Quantum Max Cut on a bipartite graph with 13 vertices and 20 edges

On 13 qubits, hᵢⱼ = (1 − SWAPᵢⱼ)/2 projects on a singlet. Bound the top eigenvalue λ of Σ hᵢⱼ over the 20 edges 1–2, 1–12, 2–3, 2–7, 3–4, 3–8, 4–5, 4–9, 5–6, 6–7, 6–13, 7–8, 7–10, 8–9, 8–11, 9–10, 10–11, 10–13, 11–12, 12–13.

Bounds are rounded outwards (lower ones down, upper ones up). Percentages come from the printed bounds, and the share of λ that the cut achieves is rounded down.

Any state's score bounds λ from below. A maximum cut, {1,3,5,7,9,11,13} | {2,4,6,8,10,12}, takes every edge, and scores 20/2 as a product state. Singlets on the matching 2–3, 4–9, 5–6, 7–10, 8–11, 12–13 leave 1/4 on the other edges, and score 6 + 14/4 = 9.5.

From above, a star of d edges has Σh ≤ (d+1)/2, so the positive parts of 2⟨h⟩ − 1 form a fractional matching. Its dual, yᵢ + yⱼ ≥ 1 with y = 1 on {2,4,6,8,10,12} (0 elsewhere), gives λ ≤ (20 + 6)/2 = 13.

Squares of Hermitian operators are nonnegative, and expand by h² = h and {hᵢⱼ, hᵢₖ} = (hᵢⱼ + hᵢₖ − hⱼₖ)/2. Images are under (1 5)(2 6)(3 13)(4 12)(8 10)(9 11).
  (2 − (h₁,₂ + h₂,₃ + h₂,₇))² = 4 − 2(h₁,₂ + h₂,₃ + h₂,₇) − 0.5(h₁,₃ + h₁,₇ + h₃,₇), weight 5, 2 images
  (5 − 2(h₃,₈ + h₇,₈ + h₈,₉ + h₈,₁₁))² = 25 − 10(h₃,₈ + h₇,₈ + h₈,₉ + h₈,₁₁) − 2(h₃,₇ + h₃,₉ + h₃,₁₁ + h₇,₉ + h₇,₁₁ + h₉,₁₁), weight 1, 2 images
  (2 − (h₁,₁₂ + h₁₁,₁₂ + h₁₂,₁₃))² = 4 − 2(h₁,₁₂ + h₁₁,₁₂ + h₁₂,₁₃) − 0.5(h₁,₁₁ + h₁,₁₃ + h₁₁,₁₃), weight 5, 2 images
The weighted sum is ≥ 0, with constant 2×5×4 + 2×25 + 2×5×4 = 130. Dropping non-edges, each coefficient of −h should reach 10:
  1–2, 5–6: 5×2 = 10
  1–12, 4–5: 5×2 = 10
  2–3, 6–13: 5×2 = 10
  2–7, 6–7: 5×2 = 10
  3–4, 12–13: 5×2 = 10
  3–8, 10–13: 10
  4–9, 11–12: 5×2 = 10
  7–8, 7–10: 10
  8–9, 10–11: 10
  8–11, 9–10: 10
So λ ≤ 130/10 = 13.

Diagonalization certifies 12.4623 ≤ λ ≤ 12.4624. Measured from the lower end, the stars are 4.3% off and these squares 4.3%. At level k of a hierarchy, a semidefinite program finds the best sum of squares of degree-k polynomials in Paulis or swaps:
  Pauli level 1 (42 moments): λ ≤ 20.0001, 60% off
  swap level 1 (1137 moments, 0.6 s): λ ≤ 12.6341, 1.4% off
  Pauli level 2 (1137 moments, 1 s): λ ≤ 12.5501, 0.70% off

Uncertified ⟨h⟩ at swap level 1 (in brackets, the top eigenstate), for one edge of each symmetry class: 0.70 (0.68) on 1–2, 0.68 (0.66) on 1–12, 0.64 (0.63) on 2–3, 0.60 (0.59) on 2–7, 0.63 (0.62) on 3–4, 0.61 (0.61) on 3–8, 0.64 (0.63) on 4–9, 0.59 (0.58) on 7–8, 0.63 (0.63) on 8–9, 0.61 (0.60) on 8–11.

By the printed squares alone, the cut achieves 10/13 ≥ 76.9% of λ.